Replacing the long-range repulsion in a seven-dot piece of the triangular lattice by a short-range lower bound

The dots, with one orbital each, lie on a triangular grid:

           1
 2   3   4
   5   6   7

The 10 nearest-neighbour bonds are 2–3–4, 5–6–7, 1–4, 2–5, 3–5, 3–6, 4–6 and 4–7. The Hamiltonian is H = −t Σ hᵢⱼ + U Σ nᵢ↑nᵢ↓ + Σ Vᵢⱼnᵢnⱼ, where hᵢⱼ = Σσ (c†ᵢσ cⱼσ + h.c.) hops along a bond. Here t = 1 and U = 12, so energies are in units of t. The last sum has each pair of dots once. At r spacings apart, Vᵢⱼ is 4/r rounded to 0.01.

E₀ is the lowest energy of this finite extended Hubbard model with eight electrons. How much of the repulsion can a short-range model keep, while staying below it as an operator?

Bounds are rounded outwards (lower ones down, upper ones up), and the uniform repulsion W is rounded down. Errors come from the printed numbers.

Up to one-body terms the repulsion is ½Σᵢⱼ Vᵢⱼnᵢnⱼ, with Vᵢᵢ = U. Its rows are:
dot 1: 12.00, 1.51, 2.31, 4.00, 1.51, 2.00, 2.31
dot 2: 1.51, 12.00, 4.00, 2.00, 4.00, 2.31, 1.51
dot 3: 2.31, 4.00, 12.00, 4.00, 4.00, 4.00, 2.31
dot 4: 4.00, 2.00, 4.00, 12.00, 2.31, 4.00, 4.00
dot 5: 1.51, 4.00, 4.00, 2.31, 12.00, 4.00, 2.00
dot 6: 2.00, 2.31, 4.00, 4.00, 4.00, 12.00, 4.00
dot 7: 2.31, 1.51, 2.31, 4.00, 2.00, 4.00, 12.00

Put xᵢ = nᵢ − ρᵢ, with ρ = (1.9, 1.28, 0.77, 0.76, 1.07, 0.99, 1.23) rounded from the density of H's numerical ground state, so that Σxᵢ = 0; all eigenvalues below are on such neutral vectors. If V − W is positive semidefinite on them, dropping ½x·(V − W)x can only lower the energy. This is Onsager's argument, and it leaves the repulsion W and a one-body potential. The simpler model's ground state, tried in the full H, also gives an upper bound. A uniform on-site W can be as large as V's least eigenvalue, 6.738, whose charge pattern is (0.18, −0.31, 0.60, −0.59, 0.01, −0.23, 0.34). With W = 6.73, the dropped term's mean in H's numerical ground state is spread over V's eigenvectors as follows.

eigenvalue v | ⟨x²⟩ along it | ½(v − 6.73)⟨x²⟩
6.738 | 0.3724 | 0.001
6.852 | 0.1960 | 0.012
8.258 | 0.1161 | 0.089
8.600 | 0.3083 | 0.288
10.618 | 0.1440 | 0.280
13.196 | 0.0779 | 0.252

A small semidefinite program then chooses, for each of two ranges, a W that is positive semidefinite on neutral vectors and makes that mean nearly least, and V − W ⪰ 0 is checked exactly after rounding. The table has each entry where some W isn't 0.

dot or pair | V | W on-site | W up to one bond
1 | 12.00 | 9.43 | 9.19
2 | 12.00 | 7.12 | 10.38
3 | 12.00 | 6.80 | 8.98
4 | 12.00 | 5.73 | 9.11
5 | 12.00 | 7.60 | 9.41
6 | 12.00 | 5.27 | 8.74
7 | 12.00 | 8.30 | 9.64
1–4 | 4.00 | 0 | 1.37
2–3 | 4.00 | 0 | 1.70
2–5 | 4.00 | 0 | 2.19
3–4 | 4.00 | 0 | 1.23
3–5 | 4.00 | 0 | 1.46
3–6 | 4.00 | 0 | 0.99
4–6 | 4.00 | 0 | 1.28
4–7 | 4.00 | 0 | 1.45
5–6 | 4.00 | 0 | 1.13
6–7 | 4.00 | 0 | 1.67

Each interacting model's energy is certified by Cholesky factorization in every spin sector, in about 0.1 s. The best determinant found, which breaks spin symmetry with |n↑ − n↓| up to 0.91, gives 85.222, which is 0.820 above the last row's upper bound. Errors are measured from that bound, as shares of this correlation energy.

W | largest eigenvalue of V − W | dropped term's mean in H's state | Σ⟨nᵢ↑nᵢ↓⟩ in the simpler model | E₀ ≥ | E₀ ≤ | lower bound's error
none (Hartree) | 13.20 | 5.010 | 3.07 | 70.562 | 104.151 | 1688%
uniform on-site | 6.47 | 0.922 | 1.72 | 83.023 | 85.155 | 168%
on-site | 5.83 | 0.773 | 1.89 | 83.286 | 84.960 | 136%
up to one bond | 1.75 | 0.100 | 1.65 | 84.292 | 84.413 | 13%
all of V | 0.00 | 0.000 | 1.63 | 84.401 | 84.402 | –

A lower bound loses the dropped mean plus whatever the simpler model gains by relaxing: in the row “uniform on-site”, 0.922 + 0.457 = 1.379. Cutting V off in the fluctuations x, while keeping the one-body potential, isn't safe. Taking U alone or U and the bonds' Vᵢⱼ as W leaves least eigenvalues of −5.26 and −4.58 in V − W, and gives energies of about 86.049 and 84.434, both above E₀. The uniform model's lowest state is a triplet, while the full model's is a singlet.